Local energies for the five-state quantum Potts model on a square

The bonds ⟨ij⟩ are 1–2, 1–4, 2–3, 3–4. Each site has one of five colours. A bond with equal colours has energy J, and each change of one site's colour has amplitude −h. Enclose the lowest eigenvalue E₀ for
  (a) J = 2; h = 1
  (b) J = −3; h = 1

Bounds are rounded outwards (lower ones down, upper ones up). Percentages come from the rounded numbers as printed.

(a) No off-diagonal element is positive, so by Perron–Frobenius some ground state is nonnegative and has every symmetry. Up to the site permutations (1 2 3 4) and (1 3), and renaming the colours, the amplitudes (with their weights) are ψ₁ on AAAA (5), ψ₂ on AAAB (80), ψ₃ on AABB (40), ψ₄ on AABC (240), ψ₅ on ABAB (20), ψ₆ on ABAC (120), ψ₇ on ABCD (120). The weight w counts the configurations that share an amplitude. H is symmetric for the squared norm Σ wψ², and ⟨H⟩ = Σ wψ(Hψ)/Σ wψ². On the amplitudes, H acts as
  (Hψ)₁ = 8ψ₁ − 16ψ₂
  (Hψ)₂ = −ψ₁ + ψ₂ − 2ψ₃ − 6ψ₄ − ψ₅ − 3ψ₆
  (Hψ)₃ = −4ψ₂ + 4ψ₃ − 12ψ₄
  (Hψ)₄ = −2ψ₂ − 2ψ₃ − 4ψ₄ − 2ψ₆ − 4ψ₇
  (Hψ)₅ = −4ψ₂ − 12ψ₆
  (Hψ)₆ = −2ψ₂ − 4ψ₄ − 2ψ₅ − 4ψ₆ − 4ψ₇
  (Hψ)₇ = −8ψ₄ − 4ψ₆ − 4ψ₇
The row sums are −8, −12, −12, −14, −16, −16, −16, so E₀ ≥ −16 (Gershgorin).

For any positive ψ, the lowest level is a weighted average of the entry-by-entry ratios Hψ/ψ, as the overlap of ψ with that nonnegative ground state shows. So the least ratio is a lower bound (Barta), while ⟨H⟩ is an upper bound. ψ = (3, 4, 4, 5, 6, 6, 6) gives Hψ = (−40, −61, −60, −72, −88, −88, −88), with ratios of about −13.33, −15.25, −15, −14.4, −14.67, −14.67, −14.67. The least gives E₀ ≥ −61/4 = −15.25, and ⟨H⟩ = (−600 − 19520 − 9600 − 86400 − 10560 − 63360 − 63360)/(45 + 1280 + 640 + 6000 + 720 + 4320 + 4320) = −1448/99 ≤ −14.6262.

ψ = (8, 11, 11, 13, 16, 16, 16) gives Hψ = (−112, −161, −156, −192, −236, −234, −232), with ratios of about −14, −14.64, −14.18, −14.77, −14.75, −14.625, −14.5. The least gives E₀ ≥ −192/13 ≥ −14.7693, and ⟨H⟩ = (−4480 − 141680 − 68640 − 599040 − 75520 − 449280 − 445440)/(320 + 9680 + 4840 + 40560 + 5120 + 30720 + 30720) ≤ −14.6284.

ψ = (43, 60, 59, 71, 88, 87, 86) gives Hψ = (−616, −876, −856, −1040, −1284, −1272, −1260), with ratios of about −14.33, −14.6, −14.51, −14.65, −14.59, −14.62, −14.65. The least gives E₀ ≥ −630/43 ≥ −14.6512, and ⟨H⟩ = (−132440 − 4204800 − 2020160 − 17721600 − 2259840 − 13279680 − 13003200)/(9245 + 288000 + 139240 + 1209840 + 154880 + 908280 + 887520) ≤ −14.6293.

Hence −14.6512 ≤ E₀ ≤ −14.6293, a gap of 0.15% of the trial energy's depth below the best unsymmetrized configuration (at 0). Numerically (uncertified) E₀ ≈ −14.6294, so the lower bound has over 99% of the slack.

(b) Now
  (Hψ)₁ = −12ψ₁ − 16ψ₂
  (Hψ)₂ = −ψ₁ − 9ψ₂ − 2ψ₃ − 6ψ₄ − ψ₅ − 3ψ₆
  (Hψ)₃ = −4ψ₂ − 6ψ₃ − 12ψ₄
  (Hψ)₄ = −2ψ₂ − 2ψ₃ − 9ψ₄ − 2ψ₆ − 4ψ₇
  (Hψ)₅ = −4ψ₂ − 12ψ₆
  (Hψ)₆ = −2ψ₂ − 4ψ₄ − 2ψ₅ − 4ψ₆ − 4ψ₇
  (Hψ)₇ = −8ψ₄ − 4ψ₆ − 4ψ₇
The row sums are −28, −22, −22, −19, −16, −16, −16, so E₀ ≥ −28.

ψ = (6, 3, 3, 2, 2, 2, 2) gives Hψ = (−120, −59, −54, −42, −36, −34, −32), with ratios of about −20, −19.67, −18, −21, −18, −17, −16. The least gives E₀ ≥ −21, and ⟨H⟩ = (−3600 − 14160 − 6480 − 20160 − 1440 − 8160 − 7680)/(180 + 720 + 360 + 960 + 80 + 480 + 480) = −3084/163 ≤ −18.9202.

ψ = (19, 9, 8, 6, 5, 5, 5) gives Hψ = (−372, −172, −156, −118, −96, −92, −88), with ratios of about −19.58, −19.11, −19.5, −19.67, −19.2, −18.4, −17.6. The least gives E₀ ≥ −59/3 ≥ −19.6667, and ⟨H⟩ = (−35340 − 123840 − 49920 − 169920 − 9600 − 55200 − 52800)/(1805 + 6480 + 2560 + 8640 + 500 + 3000 + 3000) ≤ −19.1117.

ψ = (87, 39, 36, 26, 21, 20, 19) gives Hψ = (−1668, −747, −684, −500, −396, −380, −364), with ratios of about −19.17, −19.15, −19, −19.23, −18.86, −19, −19.16. The least gives E₀ ≥ −250/13 ≥ −19.2308, and ⟨H⟩ = (−725580 − 2330640 − 984960 − 3120000 − 166320 − 912000 − 829920)/(37845 + 121680 + 51840 + 162240 + 8820 + 48000 + 43320) ≤ −19.1440.

Hence −19.2308 ≤ E₀ ≤ −19.1440, a gap of 1.2% of the trial energy's depth below the best unsymmetrized configuration (at −12). Numerically E₀ ≈ −19.1446, so the lower bound has over 99% of the slack.